Euler–Rayleigh sums for a confined well on the line

(a) A particle on the line is kept in |x| < 1, with ψ = 0 at |x| = 1. It has H = p² − λv, with ħ = 1 and v = 3 − |x|³. Enclose the coupling λ₁ above which it has a negative level. Also bound the next such coupling λ₂ with the same symmetry.
(b) Enclose the coupling λ₁ above which it has a negative level among odd states. The rest is as in (a).

Bounds are rounded outwards (lower ones down, upper ones up). Gaps and percentages come from the rounded numbers as printed.

(a) The lowest state f is even, so work on 0 < x < 1. The wall sets f(1) = 0. The regular solution of −f″ = λvf is Σ(−λ)ᵏfₖ, with f₀ = 1, and each xⁿ in vfₖ puts xⁿ⁺²/((n + 1)(n + 2)) into fₖ₊₁. With cₖ = fₖ(1), Σ(−λ)ᵏcₖ is entire of order ½ and equals Π(1 − λ/λⱼ). Newton's identities give sₖ = Σλⱼ⁻ᵏ, and sₖ^(−1/k) < λ₁ < sₖ₋₁/sₖ.

Order 1:
  f₁ = 3x²/2 − x⁵/20
  c₁ = 3/2 − 1/20 = 29/20
  s₁ = c₁ = 29/20
so λ₁ ≥ 0.689.

Order 2:
  f₂ = 3x⁴/8 − 11x⁷/280 + x¹⁰/1800
  c₂ = 3/8 − 11/280 + 1/1800 = 4237/12600
  s₂ = c₁s₁ − 2c₂ = 841/400 − 4237/6300 = 7207/5040
so λ₁ ≥ 0.8362 and λ₁ ≤ 1.0141.

Order 3:
  f₃ = 3x⁶/80 − 23x⁹/3360 + 43x¹²/138600 − x¹⁵/378000
  c₃ = 3/80 − 23/3360 + 43/138600 − 1/378000 = 257483/8316000
  s₃ = c₁s₂ − c₂s₁ + 3c₃ = 209003/100800 − 122873/252000 + 257483/2772000 = 372277/221760
so λ₁ ≥ 0.8414 and λ₁ ≤ 0.85181.

So 0.84140 ≤ λ₁ ≤ 0.85181, a gap of 1.2% of λ₁ itself. Numerically (uncertified) λ₁ ≈ 0.841753. On the same scale the lower bounds 0.68900, 0.83620 and 0.84140 miss it by 18%, 0.66% and 0.042%, and the upper bounds 1.01410 and 0.85181 by 20% and 1.2%.

Removing the first term from s₂, which works best, gives λ₂ ≥ (7207/5040 − 1/0.85181²)^(−1/2) ≥ 4.3, against about 7.98 (uncertified).

(b) Writing ψ = xf(|x|) makes f a radial function in 3 dimensions, with ∇²f = f″ + 2f′/x and weight x². Below, x stands for |x|. The regular solution of −∇²f = λvf is Σ(−λ)ᵏfₖ, with f₀ = 1, and each xⁿ in vfₖ puts xⁿ⁺²/((n + 2)(n + 3)) into fₖ₊₁.

Order 1:
  f₁ = x²/2 − x⁵/30
  c₁ = 1/2 − 1/30 = 7/15
  s₁ = c₁ = 7/15
so λ₁ ≥ 2.14.

Order 2:
  f₂ = 3x⁴/40 − 3x⁷/280 + x¹⁰/3300
  c₂ = 3/40 − 3/280 + 1/3300 = 373/5775
  s₂ = c₁s₁ − 2c₂ = 49/225 − 746/5775 = 307/3465
so λ₁ ≥ 3.35 and λ₁ ≤ 5.27.

Order 3:
  f₃ = 3x⁶/560 − x⁹/840 + 179x¹²/2402400 − x¹⁵/792000
  c₃ = 3/560 − 1/840 + 179/2402400 − 1/792000 = 305579/72072000
  s₃ = c₁s₂ − c₂s₁ + 3c₃ = 307/7425 − 373/12375 + 305579/24024000 = 1034599/43243200
so λ₁ ≥ 3.47 and λ₁ ≤ 3.704.

So 3.470 ≤ λ₁ ≤ 3.704, a gap of 6.7% of λ₁ itself. Numerically (uncertified) λ₁ ≈ 3.4891. On the same scale the lower bounds 2.140, 3.350 and 3.470 miss it by 39%, 4.0% and 0.55%, and the upper bounds 5.270 and 3.704 by 51% and 6.2%.

Removing the first term from s₂, which works best, gives λ₂ ≥ (307/3465 − 1/3.704²)^(−1/2) ≥ 7.9, against about 14.3 (uncertified).